Temple and Schur bounds for Fe₃Cu₂ as a 5-site fragment of the square lattice

Sites 1, 2, 5 are Fe³⁺ (s = 5/2); sites 3, 4 are Cu²⁺ (s = 1/2). H = Σ J Sᵢ·Sⱼ over 5 bonds (model values, cm⁻¹):
J = 24 on 2–3, 4–5
J = 20 on 1–2, 1–4, 2–5
Bound E(S), the lowest energy of total spin S, and find the ground state's spin.

Bounds are rounded outwards (lower ones down, upper ones up), and the squared elements w and the terms of Schur's sum are rounded up. Errors and differences come from the printed numbers.

With S(…) summing spins, H is H₀ = 20 S(1,3,5)·S(2,4) plus V = 4 S₂·S₃ − 20 S₃·S₄ + 4 S₄·S₅. If S(1,5), S(1,3,5) and S(2,4) have spins a, b and c, H₀ has Kambe's levels ε = −10 b(b+1) − 10 c(c+1) + 10 S(S+1). Piece by piece,
  4 S₂·S₃ ≥ −4×(1/2)×(5/2 + 1) = −7
  −20 S₃·S₄ ≥ −20×(1/2)×(1/2) = −5
  4 S₄·S₅ ≥ −4×(1/2)×(5/2 + 1) = −7
So V ≥ −7 − 5 − 7 = −19.

By Weyl, a sector's nth level is at least its nth ε − 19; ρ is this bound for n = 2. Its first Kambe state has ⟨H⟩ = η ≥ E, where each bond of V adds J × projection factors × the dot product of the groups it joins. V's squared elements w to other states follow from 6j symbols, and only nonzero ones are listed. Temple gives E ≥ η − Σw/(ρ − η) if η < ρ. The Schur complement gives E ≥ L if L < ρ and Σ w/(ε − 19 − L) ≤ η − L.

S = 5/2, 21 multiplets: (a, b, c) = (5, 11/2, 3) at ε = −390, (4, 9/2, 3) at −280, (5, 9/2, 3) at −280, (4, 9/2, 2) at −220, …
  η = −390 + 4×(5/6)×(1/11)×(−39/2) − 20×(1/11)×(1/6)×(−39/2) + 4×(1/6)×(5/11)×(−39/2) = −4355/11, between −395.9091 and −395.909, and ρ = −299.
  To (4, 9/2, 3) at −280: w = 4²×5/88 < 0.9091
  To (5, 9/2, 3) at −280: w = (10×4 − 2×20 − 4)²×5/968 < 0.08265
  To (4, 9/2, 2) at −220: w = 4²×5/8 = 10
  To (5, 9/2, 2) at −220: w = (2×4 + 2×20 + 4)²×5/88 < 153.7
  Temple: E ≥ −395.9091 − 164.69175/96.909 ≥ −397.609.
  Schur: L = −396.956 works, as 0.9091/97.956 + 0.08265/97.956 + 10/157.956 + 153.7/157.956 ≤ 0.0093 + 0.0009 + 0.0634 + 0.9731 = 1.0467 ≤ 1.0469.

S = 3/2, 16 multiplets: (a, b, c) = (4, 9/2, 3) at ε = −330, (5, 9/2, 3) at −330, (3, 7/2, 3) at −240, (4, 7/2, 3) at −240, …
  η = −330 + 4×(5/6)×(1/9)×(−33/2) − 20×(1/9)×(1/6)×(−33/2) + 4×(1/6)×(4/9)×(−33/2) = −3014/9, between −334.8889 and −334.8888. The lowest ε is degenerate, so Weyl's E ≥ −349 stands.

S = 7/2, 20 multiplets: (a, b, c) = (5, 11/2, 3) at ε = −320, (5, 11/2, 2) at −260, (4, 9/2, 3) at −210, (5, 9/2, 3) at −210, …
  η = −320 + 4×(5/6)×(1/11)×(−16) − 20×(1/11)×(1/6)×(−16) + 4×(1/6)×(5/11)×(−16) = −10720/33, between −324.8485 and −324.8484, and ρ = −279.
  To (5, 11/2, 2) at −260: w = (4 + 20 − 5×4)²×455/17424 < 0.4179
  To (4, 9/2, 3) at −210: w = 4²×65/528 < 1.97
  To (5, 9/2, 3) at −210: w = (10×4 − 2×20 − 4)²×65/5808 < 0.1791
  To (4, 9/2, 2) at −150: w = 4²×65/132 < 7.879
  To (5, 9/2, 2) at −150: w = (2×4 + 2×20 + 4)²×65/1452 < 121.1
  Temple: E ≥ −324.8485 − 131.546/45.8484 ≥ −327.718.
  Schur: L = −325.703 works, as 0.4179/46.703 + 1.97/96.703 + 0.1791/96.703 + 7.879/156.703 + 121.1/156.703 ≤ 0.009 + 0.0204 + 0.0019 + 0.0503 + 0.7728 = 0.8544 ≤ 0.8545.

Diagonalization certifies −396.79104 ≤ E(5/2) ≤ −396.79103. Errors from that upper end, relative to η − E ≈ −395.909 + 396.79103 = 0.88203, with Schur and Ritz keeping the lowest Kambe states exactly:
  Weyl: ≥ −409 (1384%)
  Temple: ≥ −397.609 (93%)
  1 state: ≥ −396.956 (19%), ≤ −395.909 (100%)
  3 states: ≥ −396.955 (19%), ≤ −395.917 (99.1%)
  5 states: ≥ −396.79104 (<0.01%), ≤ −396.79099 (<0.01%)
Second-order perturbation theory, −395.909 − 0.9091/110 − 0.08265/110 − 10/170 − 153.7/170 ≈ −396.881, is too low by 10% of η − E.

For other spins Weyl gives E(1/2) ≥ −289 from (3, 7/2, 3), E(9/2) ≥ −249 from (5, 11/2, 3), E(11/2) ≥ −139 from (5, 11/2, 3), and no less for the rest. So S = 5/2 is lowest, by between −349 + 396.79103 = 47.79103 and −334.8888 + 396.79104 = 61.90224 cm⁻¹.